Bounds on the width of the lowest band of a planar rotor in the potential −4 cos 2φ + 15 cos 3φ + 15 cos 6φ

A planar rotor has H = (n − g)² + V in units of its rotational constant, with V = −4 cos 2φ + 15 cos 3φ + 15 cos 6φ and n = −i d/dφ on functions of period 2π. A flux of g quanta threads its ring. Bound the width of the lowest band, Δ, which is the ground energy at g = ½ minus that at g = 0.

Bounds, including derived ones, are rounded outwards (lower ones down, upper ones up). The relative width of Δ's interval comes from the printed numbers.

Gauging g away makes ψ periodic at g = 0 and antiperiodic at g = ½. Let E₀ be the lowest periodic level, and E₊ and E₋ the lowest even and odd antiperiodic ones, so that Δ = min(E₊, E₋) − E₀. In z = cos φ, V = 480z⁶ − 720z⁴ + 60z³ + 262z² − 45z − 11. Each of these states has the sign of a known function G, so μₜ = ∫zᵗ Gψ dφ are moments of a positive measure (Handy and Bessis). Write (H − E)Gh = GR, with primes for d/dz. Then ∫GRψ = 0 for h = zᵗ is their recursion, and their Hankel minors are nonnegative.
For E₀, with G = 1 and μ₀ = 1:
  R = (z² − 1)h″ + zh′ + (480z⁶ − 720z⁴ + 60z³ + 262z² − 45z − 11 − E)h
  480μₜ₊₆ − 720μₜ₊₄ + 60μₜ₊₃ + 262μₜ₊₂ − 45μₜ₊₁ + [(t² − 11) − E]μₜ − t(t − 1)μₜ₋₂ = 0
  μ₆ = (11 + E + 45μ₁ − 262μ₂ − 60μ₃ + 720μ₄)/480
  μ₇ = (10μ₁ + Eμ₁ + 45μ₂ − 262μ₃ − 60μ₄ + 720μ₅)/480
  μ₈ = (37 + 3E + 135μ₁ − 772μ₂ + 2Eμ₂ − 90μ₃ + 1636μ₄ − 120μ₅)/960
  μ₄μ₆ − μ₅² = (11μ₄ + Eμ₄ + 45μ₁μ₄ − 262μ₂μ₄ − 60μ₃μ₄ + 720μ₄² − 480μ₅²)/480 ≥ 0
For E₊, with G = cos(φ/2) and μ₀ = 1:
  R = (z² − 1)h″ + (2z − 1)h′ + (480z⁶ − 720z⁴ + 60z³ + 262z² − 45z − 10.75 − E)h
  480μₜ₊₆ − 720μₜ₊₄ + 60μₜ₊₃ + 262μₜ₊₂ − 45μₜ₊₁ + [0.25(4t² + 4t − 43) − E]μₜ − tμₜ₋₁ − t(t − 1)μₜ₋₂ = 0
  μ₆ = (43 + 4E + 180μ₁ − 1048μ₂ − 240μ₃ + 2880μ₄)/1920
  μ₇ = (4 + 35μ₁ + 4Eμ₁ + 180μ₂ − 1048μ₃ − 240μ₄ + 2880μ₅)/1920
  μ₈ = (145 + 12E + 556μ₁ − 3106μ₂ + 8Eμ₂ − 360μ₃ + 6544μ₄ − 480μ₅)/3840
  μ₄μ₆ − μ₅² = (43μ₄ + 4Eμ₄ + 180μ₁μ₄ − 1048μ₂μ₄ − 240μ₃μ₄ + 2880μ₄² − 1920μ₅²)/1920 ≥ 0
For E₋, with G = sin(φ/2) and μ₀ = 1:
  R = (z² − 1)h″ + (2z + 1)h′ + (480z⁶ − 720z⁴ + 60z³ + 262z² − 45z − 10.75 − E)h
  480μₜ₊₆ − 720μₜ₊₄ + 60μₜ₊₃ + 262μₜ₊₂ − 45μₜ₊₁ + [0.25(4t² + 4t − 43) − E]μₜ + tμₜ₋₁ − t(t − 1)μₜ₋₂ = 0
  μ₆ = (43 + 4E + 180μ₁ − 1048μ₂ − 240μ₃ + 2880μ₄)/1920
  μ₇ = (−4 + 35μ₁ + 4Eμ₁ + 180μ₂ − 1048μ₃ − 240μ₄ + 2880μ₅)/1920
  μ₈ = (145 + 12E + 524μ₁ − 3106μ₂ + 8Eμ₂ − 360μ₃ + 6544μ₄ − 480μ₅)/3840
  μ₄μ₆ − μ₅² = (43μ₄ + 4Eμ₄ + 180μ₁μ₄ − 1048μ₂μ₄ − 240μ₃μ₄ + 2880μ₄² − 1920μ₅²)/1920 ≥ 0

An h with R > 0 contradicts this, and so excludes E. For G = sin(φ/2) and E = −12,
  h = −z⁶ + 2z⁴ + 0.3z³ − 0.8z² + 0.05z + 0.22
  h′ = −6z⁵ + 8z³ + 0.9z² − 1.6z + 0.05
  h″ = −30z⁴ + 24z² + 1.8z − 1.6
  R = −480z¹² + 1680z¹⁰ + 84z⁹ − 2086z⁸ − 27z⁷ + 1180.35z⁶ − 101.4z⁵ − 306z⁴ + 74.275z³ + 26.49z² − 13.1375z + 1.925
R is positive for −1 < z < 1. As h > 0 too, the local energy E + R/h exceeds E, and E₋ > −12 (Barta).
The table has the best bounds found as more moments are used, each with an exactly checked h. Diagonalization guides the search for E.

moments up to | E₀ | E₊ | E₋ | Δ | seconds
z⁶ | [−19.47, 32.29] | [−19.27, 32.53] | [−19.26, 32.29] | ≤ 51.8 | 0.1
z⁸ | [−17.71, 27.12] | [−17.52, 27.05] | [−17.66, 29.21] | ≤ 44.8 | 0.1
z¹⁰ | [−15.64, 5.82] | [−15.39, 5.87] | [−14.54, 3.94] | ≤ 19.6 | 0.1
z¹² | [−11.20, 0.12] | [−9.42, 2.75] | [−10.99, 0.59] | ≤ 11.8 | 0.2
z¹⁶ | [−9.98, −8.27] | [−7.42, −4.83] | [−9.90, −8.42] | ≤ 1.56 | 0.2
z²⁰ | [−9.279, −9.185] | [−6.12, −5.68] | [−9.264, −9.198] | ≤ 0.081 | 0.3
z²⁴ | [−9.244, −9.219] | [−5.923, −5.893] | [−9.241, −9.223] | ≤ 0.021 | 0.5
z²⁸ | [−9.23230, −9.23144] | [−5.9087, −5.9069] | [−9.23228, −9.23144] | ≤ 0.00086 | 0.7
z³² | [−9.231898, −9.231838] | [−5.90790, −5.90771] | [−9.231878, −9.231850] | ≤ 0.000048 | 1
z⁴⁰ | [−9.231867900, −9.231867852] | [−5.90780324, −5.90780312] | [−9.231864439, −9.231864390] | [0.000003413, 0.000003510] | 2

The last interval for Δ has a width of 0.028 times its midpoint. At g = ½ the ground state is odd about φ = 0 in this gauge, and the first excitation energy lies in [3.324061150, 3.324061319].

The same method gives Δ as the moment of inertia is scaled, with V and the unit of energy kept. The factors 2 and 3 were not tried, as diagonalization gives too small a Δ there.

factor | Δ
0.5 | [0.001402218, 0.001402226]
1 | [0.000003413, 0.000003510]